Intermediate Hamiltonians for a spiked oscillator in two dimensions

In the continuum in two dimensions, H = −∇² + V(r) (ħ = 1, mass ½), with V(r) = r² + 10/r^(5/2). Bound the lowest level E with m = 0 and with |m| = 1, by splitting off a solvable harmonic Hamiltonian H₀ and projecting the rest on N functions. Errors, in brackets, are relative to the kinetic energy.

Bounds are rounded outwards (lower ones down, upper ones up). Errors come from the printed numbers.

Write H = H₀ + W with W > 0. By Cauchy–Schwarz, W ≥ Σ|i⟩(B⁻¹)ᵢⱼ⟨j| for any N functions, where Bᵢⱼ = ⟨i|1/W|j⟩. Bazley takes H₀'s lowest eigenstates, so the levels are bounded below by those of an N×N matrix, but capped at the first level of H₀ that is left out. Ritz's upper bound uses ⟨i|W|j⟩ in place of B⁻¹. Integrals and eigenvalues are enclosed in interval arithmetic, and errors are measured from the middle of a validated node count's interval. The tables give that matrix's lowest eigenvalue, the cap, and the resulting bounds.

For m = 0, 7.65729 < E < 7.65730, with a kinetic energy near 1.07, and the next level is between 11.83201 and 11.83202, with a kinetic energy near 3.13. The base potential r² leaves W = 10/r^(5/2). H₀'s levels begin 2, 6 and 10, and its first two reduced radial functions are √r e^(−r²/2) and (1 − r²)√r e^(−r²/2). In the first, ⟨1/W⟩ ≈ 0.1133003, whose inverse 8.82610 replaces a ⟨W⟩ that diverges. For N = 2, with normalized functions, B ≈ [[0.113300, −0.141625], [−0.141625, 0.431957]] and B⁻¹ ≈ [[14.9554, 4.90339], [4.90339, 3.92271]].
N | matrix's lowest | cap | lower | Ritz | lower, next level
1 | 10.826 | 6 | 6.00 (155%) | infinite | 6.00 (186%)
2 | 7.405 | 10 | 7.40 (24%) | not tried | 10.00 (59%)
3 | 7.6037 | 14 | 7.603 (5.1%) | not tried | 11.30 (17%)
4 | 7.6395 | 18 | 7.639 (1.7%) | not tried | 11.69 (4.5%)
6 | 7.65371 | 26 | 7.6537 (0.34%) | not tried | 11.811 (0.67%)
The cap sets the lower bound on E at N = 1.

Lowering the base to r² − 6 makes W more nearly constant, but lowers the caps. In its lowest state, ⟨1/W⟩ ≈ 0.0510533, whose inverse 19.5874 replaces a ⟨W⟩ that diverges. For N = 2, with normalized functions, B ≈ [[0.0510533, −0.0341479], [−0.0341479, 0.0944085]] and B⁻¹ ≈ [[25.8385, 9.34589], [9.34589, 13.9727]].
N | matrix's lowest | cap | lower | Ritz | lower, next level
1 | 15.587 | 0 | 0.00 (716%) | infinite | 0.0 (378%)
2 | 7.766 | 4 | 4.00 (342%) | not tried | 4.00 (250%)
3 | 7.65320 | 8 | 7.6532 (0.38%) | not tried | 8.00 (122%)
4 | 7.65385 | 12 | 7.6538 (0.33%) | not tried | 11.8227 (0.30%)
6 | 7.65626 | 20 | 7.6562 (0.10%) | not tried | 11.8270 (0.16%)
The cap sets the lower bound on E at N = 1 and 2.
The lowered base gives the better lower bound on E at N = 3, 4 and 6.

For |m| = 1, 7.963839 < E < 7.963840, with a kinetic energy near 1.36, and the next level is between 12.12516 and 12.12517, with a kinetic energy near 3.41. With the base r², H₀'s levels begin 4, 8 and 12, and its first two reduced radial functions are r^(3/2) e^(−r²/2) and (1 − r²/2)r^(3/2) e^(−r²/2). In the first, ⟨1/W⟩ ≈ 0.254926, whose inverse 3.92271 replaces ⟨W⟩ ≈ 12.2542. For N = 2, with normalized functions, B ≈ [[0.2549257, −0.2253246], [−0.2253246, 0.6134150]] and B⁻¹ ≈ [[5.80863, 2.13367], [2.13367, 2.41398]].
N | matrix's lowest | cap | lower | Ritz | lower, next level
1 | 7.9227 | 8 | 7.922 (3.1%) | 16.26 (610%) | 8.00 (121%)
2 | 7.95627 | 12 | 7.9562 (0.56%) | 7.984 (1.5%) | 12.00 (3.7%)
3 | 7.95882 | 16 | 7.9588 (0.37%) | 7.9731 (0.68%) | 12.095 (0.88%)
4 | 7.96067 | 20 | 7.9606 (0.24%) | 7.9686 (0.35%) | 12.107 (0.53%)
6 | 7.96246 | 28 | 7.9624 (0.11%) | 7.9655 (0.12%) | 12.1183 (0.20%)

Lowering the base to r² − 6 makes W more nearly constant, but lowers the caps. In its lowest state, ⟨1/W⟩ ≈ 0.0852012, whose inverse 11.7369 replaces ⟨W⟩ ≈ 18.2542. For N = 2, with normalized functions, B ≈ [[0.085201217, −0.030656713], [−0.030656713, 0.10573649]] and B⁻¹ ≈ [[13.10397, 3.799299], [3.799299, 10.55902]].
N | matrix's lowest | cap | lower | Ritz | lower, next level
1 | 9.737 | 2 | 2.00 (439%) | 16.26 (610%) | 2.0 (297%)
2 | 7.963166 | 6 | 6.00 (144%) | 7.984 (1.5%) | 6.00 (180%)
3 | 7.96255 | 10 | 7.9625 (0.098%) | 7.9731 (0.68%) | 10.00 (62%)
4 | 7.96279 | 14 | 7.9627 (0.084%) | 7.9686 (0.35%) | 12.1211 (0.12%)
6 | 7.963281 | 22 | 7.96328 (0.041%) | 7.9655 (0.12%) | 12.1226 (0.075%)
The cap sets the lower bound on E at N = 1 and 2.
The lowered base gives the better lower bound on E at N = 3, 4 and 6.